The third heavy-hole miniband of a GaAs/AlGaAs superlattice with five layers in 16.5 nm

At zero in-plane momentum, a heavy hole's envelope u(z) has H = −(d/dz) p (d/dz) + V, with p = (38.1/m) meV nm² for a relative mass m. These model layers repeat without end:

layer | material | d (nm) | V (meV) | m
1 | Al0.2Ga0.8As | 1.2 | 100 | 0.37
2 | GaAs | 6 | 0 | 0.35
3 | Al0.1Ga0.9As | 2.5 | 50 | 0.36
4 | Al0.2Ga0.8As | 0.8 | 100 | 0.37
5 | GaAs | 6 | 0 | 0.35

Enclose miniband 3 for all Bloch vectors, in meV.

All bounds are rounded outwards (lower ones down, upper ones up). Widths, gaps and percentages come from the printed bounds.

A free (Neumann) cut lets u jump, so it can only lower the levels. A hard (Dirichlet) one forces u = 0, and can only raise them. Neither leaves any dependence on the Bloch vector. Cutting all five interfaces leaves boxes with levels V + p(jπ/d)², from j = 0 if free and j = 1 if hard. Here p ≈ 103, 108.86, 106, 103, 108.86 and pπ²/d² ≈ 706, 29.8, 167, 1588, 29.8. Rounded outwards, the free levels start 0, 0, 29, 29 and the hard ones 30, 30, 120, 120.

Cutting through the middles of layers 1 and 4 leaves two wells.

between layers | lowest free levels ≥ | lowest hard levels ≤
1 and 4 | 11.7, 45.1 | 16.6, 62.8, 126.7
4 and 1 | 9.7, 44.9, 114.4 | 22.2, 88.5

Sorted, these put miniband 3 in [44.9, 62.8] and miniband 4 above 45.1, which doesn't separate them.

Each level is certified by a count. A layer's solution with end values u and w gives ⟨H − E⟩ = a(u² + w²) − 2buw, where q = √(|E − V|/p), a = pq cot qd and b = pq/sin qd (hyperbolic if E < V). Adding these forms gives an exact Schur complement, a cyclic matrix in which neighbouring interfaces couple by −b (the last by +b if u is antiperiodic). So the levels below E number Σ ⌊qd/π⌋, over layers with E > V, plus that matrix's negative pivots (Wittrick–Williams).

By Floquet theory the bottom of miniband 3 is the third periodic level. At E = 45.4, with p and q unrounded in the later columns:

layer | E − V | q | qd | a | b
1 | −54.6 | 0.7282 | 0.874 | 106.614 | 75.791
2 | 45.4 | 0.6458 | 3.875 | 78.048 | −105.041
3 | −4.6 | 0.2085 | 0.521 | 46.099 | 40.476
4 | −54.6 | 0.7282 | 0.583 | 142.957 | 121.714
5 | 45.4 | 0.6458 | 3.875 | 78.048 | −105.041

From the interface before layer 1, the diagonal is 184.662, 184.662, 124.147, 189.056, 221.005 and the corner entry 105.041. These rounded entries have pivots 185, 154, 52.3, 158, 0.060, of the same signs as the exact ones, so the count is 2 + 0 = 2 and the bottom is above 45.4.

The top of miniband 3 is the third antiperiodic level. At E = 53:

layer | E − V | q | qd | a | b
1 | −47 | 0.6756 | 0.811 | 103.835 | 77.085
2 | 53 | 0.6978 | 4.187 | 44.076 | −87.819
3 | 3 | 0.1684 | 0.421 | 39.803 | 43.610
4 | −47 | 0.6756 | 0.540 | 141.012 | 122.657
5 | 53 | 0.6978 | 4.187 | 44.076 | −87.819

From the interface before layer 1, the diagonal is 147.911, 147.911, 83.879, 180.815, 185.088 and the corner entry −87.819. These rounded entries have pivots 148, 108, 12.3, 26.1, −3.2, of the same signs as the exact ones, so the count is 2 + 1 = 3 and the top is below 53.

Bisecting on the same count gives the levels for each choice of cut:

cut at | bottom ≥ | top ≤ | excess over the last row's width | time
every interface | 29 | 120 | 1101% | –
every barrier | 44.9 | 62.8 | 136% | 0.4 s
middle of layer 1 only | 45.1 | 57.3 | 61% | 75 ms on average
middle of layer 2 only | 19.1 | 53.2 | 350% | –
middle of layer 3 only | 44.6 | 54.7 | 33% | –
middle of layer 4 only | 45.06 | 53.03 | 5.1% | –
middle of layer 5 only | 18.4 | 57.3 | 413% | –
no cut | 45.40 | 52.98 | – | 45 ms

The free cut in layer 4 loses about 0.34 at the bottom. Adding γu² just after it and subtracting γu² just before it changes nothing in the uncut crystal, but makes the bound 45.31 at γ = 5.8, 45.40 at γ = 12 and 45.01 at γ = 23 meV nm. These γ are chosen from the uncut crystal's edge state, as about half, once and twice its p(du/dz)/u ≈ 11.5 there.

With no cut, the bottom is also at most 45.41 and the top at least 52.97, so the width lies in [7.56, 7.58]. Miniband 2 ends in [18.16, 18.17], so the gap below lies in [27.23, 27.25]. Miniband 4 starts in [58.75, 58.76], so the gap above lies in [5.77, 5.79].